Freezing one spin at a time: a lower bound for a 12-site piece of the triangular lattice in the attractive Hubbard model

The sites, with one orbital each, lie on a triangular grid:

   1   2
 3   4       5   6
       7   8   9
    10  11
      12

The 18 nearest-neighbour bonds are 1–2, 3–4, 5–6, 7–8–9, 10–11–12, 1–3, 1–4, 2–4, 4–7, 5–8, 5–9, 6–9, 7–10, 7–11, 8–11 and 10–12. The Hamiltonian is H = −t Σ hᵢⱼ + U Σ nᵢ↑nᵢ↓, where hᵢⱼ = Σσ (c†ᵢσ cⱼσ + h.c.) hops along a bond. Here t = −1 and U = −4, so energies are in units of |t|.

We bound E₀, the lowest energy of this finite lattice model with 12 electrons, from below using only 12×12 matrices.

Bounds are rounded outwards (lower ones down, upper ones up), unless marked “about”. Gaps and percentages come from the printed numbers.

The one-electron levels are −2.174, −1.822, −1.446, −1 (three times), −0.207, 0, 0.530, 2.233, 2.597 and 3.288, so 12 free electrons close a shell below a gap of 0.793. Minimizing the one-body part and the interaction separately gives about −40.88. From above, the best determinant found gives −31.429 and a Lanczos vector of spin 0 over 853,776 determinants gives E₀ ≤ −32.800, a correlation energy of 1.371.

Every multiplet has a state with six electrons of each spin. Write H = H↑ + H↓, where H↑ has the up spins' one-body terms and half of the interaction. The down electrons don't move in H↑ (a Falicov–Kimball model), so its minimum is found by freezing them on six sites, lowering those by 2, and filling the lowest six levels. H↓ has the same minimum. There are 924 patterns, in 490 symmetry classes, and all were bounded in interval arithmetic in 0.04 s. These are the lowest eight and the highest two. A bond is cut if just one of its ends holds a frozen electron.

frozen on | equivalent patterns | bonds cut | moving electrons there | energy ≥
{1, 4, 5, 9, 10, 11} | 1 | 14 | 4.78 | −17.1032
{1, 4, 5, 7, 9, 11} | 1 | 13 | 4.77 | −16.8449
{1, 4, 5, 9, 11, 12} | 1 | 13 | 4.73 | −16.8354
{1, 4, 5, 8, 10, 11} | 2 | 13 | 4.79 | −16.8349
{1, 4, 5, 9, 10, 12} | 1 | 12 | 4.72 | −16.7737
{2, 4, 5, 9, 10, 11} | 2 | 13 | 4.76 | −16.7432
{1, 4, 5, 6, 10, 11} | 2 | 13 | 4.76 | −16.7294
{1, 5, 7, 9, 10, 11} | 1 | 12 | 4.63 | −16.6996
{1, 2, 3, 4, 7, 8} | 1 | 5 | not unique | −15.5195
{1, 2, 4, 7, 8, 12} | 2 | 9 | not unique | −15.4825

With {1, 4, 5, 9, 10, 11} frozen, the filled levels are −3.352, −3.247, −3, −2.700, −2.510 and −2.293, and the next is −0.496. No pattern cuts more than its 14 bonds. Before rounding, the filled levels add up to the table's first energy, so E₀ ≥ 2×(−17.1032) = −34.2064. That closes 83% of the distance from −40.88 to the upper bound and leaves 103% of the correlation energy.

Nothing yet makes the frozen and the moving electrons share one density, as the two spins do at Sᶻ = 0 in any multiplet. Adding Σ wᵢ(nᵢ↑ − nᵢ↓) to H↑ and subtracting it from H↓ leaves H unchanged, and keeps the halves mirror images. A moving electron now pays wᵢ and a frozen one −wᵢ. The table gives mean densities per spin and site for the pattern above, each rounded on its own, and tuned values of w, with w₁ = 0.

equivalent sites | frozen | moving | trial state | w
1 | 1 | 0.81 | 0.72 | 0
2, 3 | 0 | 0.18 | 0.25 | 0.66
4 | 1 | 0.77 | 0.69 | −0.02
5, 9 | 1 | 0.80 | 0.70 | −0.3
6 | 0 | 0.19 | 0.27 | 0.18
7 | 0 | 0.23 | 0.33 | 0.29
8 | 0 | 0.24 | 0.37 | 0.19
10 | 1 | 0.80 | 0.66 | −0.01
11 | 1 | 0.81 | 0.73 | −0.19
12 | 0 | 0.21 | 0.33 | 0.38

lowest patterns now | bonds cut | filled levels' sum ≥ | Σw over the pattern | energy ≥
{1, 4, 5, 9, 10, 11} | 14 | −17.3516 | −0.82 | −16.5316
{1, 2, 5, 6, 7, 11} | 12 | −15.8914 | 0.64 | −16.5314
{1, 2, 4, 5, 10, 11} | 11 | −16.3905 | 0.14 | −16.5305
{1, 4, 5, 8, 10, 11} | 13 | −16.8605 | −0.33 | −16.5305
{2, 5, 7, 9, 11, 12} | 12 | −15.9893 | 0.54 | −16.5293
{1, 4, 5, 6, 8, 12} | 12 | −16.0988 | 0.43 | −16.5288

So E₀ ≥ 2×(−16.5316) = −33.0632, and the gap shrinks by 81%, to 19% of the correlation energy. For other U and electron numbers N the same steps give:

U | N | a lowest pattern at w = 0 | bonds cut | E₀ ≥ | with tuned w | E₀ ≤ (determinant)
0.5 | 12 | {2, 3, 6, 7, 8, 12} | 14 | −15.807 | −15.346 | −15.280
2 | 12 | {2, 3, 6, 7, 8, 12} | 14 | −13.048 | −11.731 | −10.544
4 | 12 | {2, 3, 6, 7, 8, 12} | 14 | −10.207 | −8.998 | −6.417
8 | 12 | {2, 3, 6, 7, 8, 12} | 14 | −6.615 | −5.915 | −3.436
16 | 12 | {2, 3, 6, 7, 8, 12} | 14 | −3.589 | −3.356 | −1.743
−4 | 6 | {1, 4, 8} | 9 | −18.021 | −17.614 | −16.309
−4 | 8 | {1, 4, 8, 11} | 11 | −23.337 | −22.992 | −21.285
−4 | 10 | {1, 4, 5, 9, 11} | 13 | −28.793 | −28.125 | −26.378
−4 | 14 | {1, 4, 5, 6, 8, 10, 11} | 13 | −38.271 | −37.708 | −35.698
−4 | 16 | {1, 2, 3, 5, 7, 9, 11, 12} | 13 | −42.096 | −41.929 | −39.685
−4 | 18 | {1, 2, 3, 5, 6, 7, 8, 10, 12} | 11 | −45.583 | −45.053 | −43.528